Is there a gap in a qubit chain with the moves 010 ↔ 100 and 011 ↔ 101?

Each site of an infinite chain has the states |0⟩, |1⟩, and H = Σhᵢ, where hᵢ acts on 3 consecutive sites as P₁ + P₂, with orthogonal projectors on
P₁: |010⟩ − 3|100⟩
P₂: 3|011⟩ − 2|101⟩
Bound Δ, the infimum of the positive spectrum over all finite defects and domain walls between zero-energy states.

All bounds are rounded outwards (lower ones down, upper ones up). The percentage width comes from the printed bounds, as does the percentage after “at least”, which is rounded down.

The moves conserve the count N(1). Up to period 3, the repeating patterns on which no term acts are 0 and 1.

Upper bounds. H maps a finite defect in such patterns only to other shapes and positions of it, and any positive level among these is at least Δ (z is the Bloch phase per step, tried at ±1). A search of hundreds of defects for low levels gave these examples:
- …000 1 000… only hops, in steps of 1. On it 10H = 10 − 3z − 3z⁻¹. At z = 1 this is 2/5.
- …111 0 111… only hops, in steps of 1. On it 13H = 13 − 6z − 6z⁻¹. At z = 1 this is 1/13.

On 4 sites, h₁+h₂ splits the strings on which it acts into connected classes:
0010 0100 1000: [[1,−3,0], [−3,10,−3], [0,−3,9]]/10, eigenvalues 0, 7/10, 13/10
0011 0101 1001 (and 1 more with this spectrum): [[90,−60,0], [−60,53,−39], [0,−39,117]]/130, characteristic polynomial x(65x² − 130x + 63), eigenvalues 0, (65 − √130)/65, (65 + √130)/65
0111 1011 1101: [[9,−6,0], [−6,13,−6], [0,−6,4]]/13, eigenvalues 0, 7/13, 19/13

On 5 sites, h₁+h₂+h₃ has these lowest classes:
00010 00100 01000 10000: [[1,−3,0,0], [−3,10,−3,0], [0,−3,10,−3], [0,0,−3,9]]/10, characteristic polynomial x(x − 1)(50x² − 100x + 41), eigenvalues 0, (10 − 3√2)/10, 1, (10 + 3√2)/10
00110 01010 01100 10010 10100 11000: [[90,−60,0,0,0,0], [−60,66,−39,−39,0,0], [0,−39,207,0,−60,0], [0,−39,0,130,−39,0], [0,0,−60,−39,170,−39], [0,0,0,0,−39,117]]/130, eigenvalues 0.0129, 0.605, 0.883, 1.18, …
00111 01011 01101 10011 10101 11001: [[90,−60,0,0,0,0], [−60,143,−60,−39,0,0], [0,−60,130,0,−60,0], [0,−39,0,207,−60,0], [0,0,−60,−60,93,−39], [0,0,0,0,−39,117]]/130, eigenvalues 0.0393, 0.418, 0.881, 1.18, …
01110 10110 11010 11100: [[90,−60,0,0], [−60,130,−60,0], [0,−60,53,−39], [0,0,−39,117]]/130, characteristic polynomial x(x − 1)(845x² − 1690x + 639), eigenvalues 0, (65 − √1030)/65, 1, (65 + √1030)/65
01111 10111 11011 11101: [[9,−6,0,0], [−6,13,−6,0], [0,−6,13,−6], [0,0,−6,4]]/13, characteristic polynomial x(x − 1)(169x² − 338x + 97), eigenvalues 0, (13 − 6√2)/13, 1, (13 + 6√2)/13

Lower bounds. Let εₘ be the least nonzero level of m consecutive terms with open ends. Terms more than 2 apart commute, so their products are ≥ 0, and ‖h‖ ≤ 1. Squaring the block and adding its translates, as Knabe did, then gives Δ ≥ (mεₘ − 2²)/(m − 2), which no length below makes positive. More flexibly, a semidefinite program makes Σᵢⱼhᵢhⱼ/(m − |i − j|) − γΣhᵢ/m + Y⊗1 − 1⊗Y ≥ 0 on the block, where Y acts on the excited states of m − 1 terms, within each class of strings that they connect. Over all translates Y cancels and only distant products are missing, so H² ≥ γH and Δ ≥ γ.
m | largest matrix | εₘ ≥ | in the class of | unknowns in Y | γ | seconds
3 | 6 | 0.0129 | 00110 | 12 | fails (≈ −0.96) | 0.02
4 | 10 | 0.0133 | 000110 | 66 | 0.0769230 | 0.05
5 | 20 | 0.0133 | 0000110 | – | not run | <0.01
6 | 35 | 0.0133 | 00000110 | – | not run | 0.02
7 | 70 | 0.0133 | 000000110 | – | not run | 0.03
8 | 126 | 0.0133 | 0000000110 | – | not run | 0.09
9 | 252 | 0.0133 | 00000000110 | – | not run | 0.2

What mattered at m = 4. Each version of that inequality is limited by a worst block state (uncertified), whose products at distance 0, 1, … add up to about the best γ, in units of its energy. With Y = 0 it has 2, 49, 2, 47% of its energy on successive terms, whereas Y forces equal shares.
version | % of its energy in the leading parts of h | products by distance | γ
Y = 0 | P₁: 52, P₂: 48 | 1.000, −0.027, −1.931, 0.006 | none
no products beyond distance 2 | P₂: 95, P₁: 5 | 1.0000, −0.5194, −0.4097 | 0.0709
full | P₂: 100 | 1.0000, −0.9231, ≈0, ≈0 | 0.0769230

So 0.0769230 ≤ Δ ≤ 1/13, a width of under 0.001% of the upper bound. The level ε₉ ≤ 0.0134, with ≈0, ≈0, ≈0, ≈0, <1, 2, 49, 2, 47% of its energy on successive terms, lies at least 82% below Δ: the ends put it inside the bulk gap.